Free energy of the repulsive lattice gas on the square lattice with two types of bond

The infinite square lattice has a site at each integer (x,y). Sites that differ by (1,0) share a bond of type 1, and those that differ by (0,1) share a bond of type 2. Each site holds n = 0 or 1 particles. The Boltzmann weight has a factor (1/2)^(nᵢnⱼ) for each bond of type 1, (2/5)^(nᵢnⱼ) for each bond of type 2 and 3^nᵢ for each site. Z sums these weights on a box of N sites with free boundaries. Bound p = lim (ln Z)/N, which is −βf per site.

Bounds are rounded outwards (lower ones down, upper ones up). Gaps and percentages come from the printed numbers.

Give the states 0, 1 independent probabilities (4/7, 3/7) on every site. By Gibbs–Bogoliubov, p is at least any state's entropy plus its mean log weight, here 0.6829 + (9/49) ln(1/2) + (9/49) ln(2/5) + (3/7) ln 3, so p ≥ 0.8581.

Order the sites by y, then x, and write the weight as a product of one factor W per site, which depends on that site and on a few earlier ones, its shield. Summing over the last site turns its W into a number R(shield), and so on backwards, so each site multiplies Z by between min R and max R. Moving a positive factor from some sites in one W to their translates in another leaves p unchanged, and can make R more even. Site 0 is the origin, and its shield is the first k of 1, 2, … = (−1,0), (0,−1), (1,−1), (2,−1), (−2,0), (3,−1), (−3,0), (4,−1), (−4,0), (5,−1), (−5,0), (6,−1).

With nothing moved, only the sites that interact with site 0 matter.
W = (1/2)^(n₀n₁) · (2/5)^(n₀n₂) · 3^n₀, so R(00) = 1 + 3 = 4, R(01) = 1 + 6/5 = 11/5, R(10) = 1 + 3/2 = 5/2, R(11) = 1 + 3/5 = 8/5.
Hence 8/5 ≤ e^p ≤ 4, and 0.470 ≤ p ≤ 1.387.

At k = 2, move factors from 1 to 0 and 2 to 0.
W = (1/2)^(n₀n₁) · (2/5)^(n₀n₂) · 3^n₀ · (3/4)^(n₀ − n₁) · (11/16)^(n₀ − n₂), so R(00) = 1 + 99/64 = 163/64, R(01) = 16/11 + 9/10 = 259/110, R(10) = 4/3 + 33/32 = 227/96, R(11) = 64/33 + 3/5 = 419/165.
Hence 259/110 ≤ e^p ≤ 163/64, and 0.856 ≤ p ≤ 0.935.

At k = 3, move factors from 1 to 0; 2 to 0; 3 to 0; 1,2 to 0,3 and 2,3 to 1,0.
W = (1/2)^(n₀n₁) · (2/5)^(n₀n₂) · 3^n₀ · (24/35)^(n₀ − n₁) · (20/31)^(n₀ − n₂) · (13/12)^(n₀ − n₃) · (7/6)^(n₀n₃ − n₁n₂) · (32/33)^(n₀n₁ − n₂n₃), so R(000) = 1 + 1.438 = 2.438, R(001) = 2.471, R(010) = 2.441, R(011) = 2.465, R(100) = 2.475, R(101) = 2.441, R(110) = 1.938 + 0.540 = 2.478, R(111) = 2.444.
Hence, rounding outwards, 2.437 ≤ e^p ≤ 2.478, and 0.890 ≤ p ≤ 0.908.

Next, arbitrary moved factors are optimized for each side separately, the lower one by a local search. The upper bound is then the Markov entropy decomposition, which replaces the entropy per site by that of a site given its shield. Gaps are relative to Δ = p − 0.8401, the gain over uniformly random states, which is 0.0588 at the midpoint of the best bounds.
k | shield states | p ≥ | p ≤ | gap/Δ | time
2 | 4 | 0.869 | 0.934 | 111% | 0.1 s
3 | 8 | 0.892 | 0.904 | 20% | 0.1 s
4 | 16 | 0.8973 | 0.9003 | 5.1% | 0.2 s
5 | 32 | 0.8979 | 0.9001 | 3.7% | 0.2 s
6 | 64 | 0.89859 | 0.89913 | 0.92% | 0.2 s
8 | 256 | 0.89879 | 0.89891 | 0.20% | 0.3 s
10 | 1,024 | 0.898842 | 0.898864 | 0.037% | 1 s
12 | 4,096 | 0.8988501 | 0.8988546 | 0.0077% | 22 s

Adding (1,−1) at k = 3 divides the gap by 5.4, while adding (−2,0) at k = 5 removes 27% of it. The Bethe approximation, 0.8974, lies 2.5% of Δ below the best lower bound. At k = 8, the upper bound is 1.387 with nothing moved, 0.9336 with one-site factors, 0.89930 with pairs, 0.89892 with triples and 0.89891 with four-site factors, as with all factors.

The local distribution that attains the k = 12 upper bound has, uncertified, ⟨nᵢnⱼ⟩ = 0.145 on type 1, ⟨nᵢnⱼ⟩ = 0.133 on type 2 and ⟨nᵢ⟩ = 0.437, against 0.184, 0.184 and 0.429 in the product state. With the weight 3^(nᵢ) changed to w^(nᵢ), w = 200/67 gives p ≤ 0.8966785 and w = 603/200 gives p ≤ 0.9010338. As p is convex in ln w, with slope ⟨nᵢ⟩, chords to p ≥ 0.8988501 prove 0.4354 ≤ ⟨nᵢ⟩ ≤ 0.4379, averaged over sites.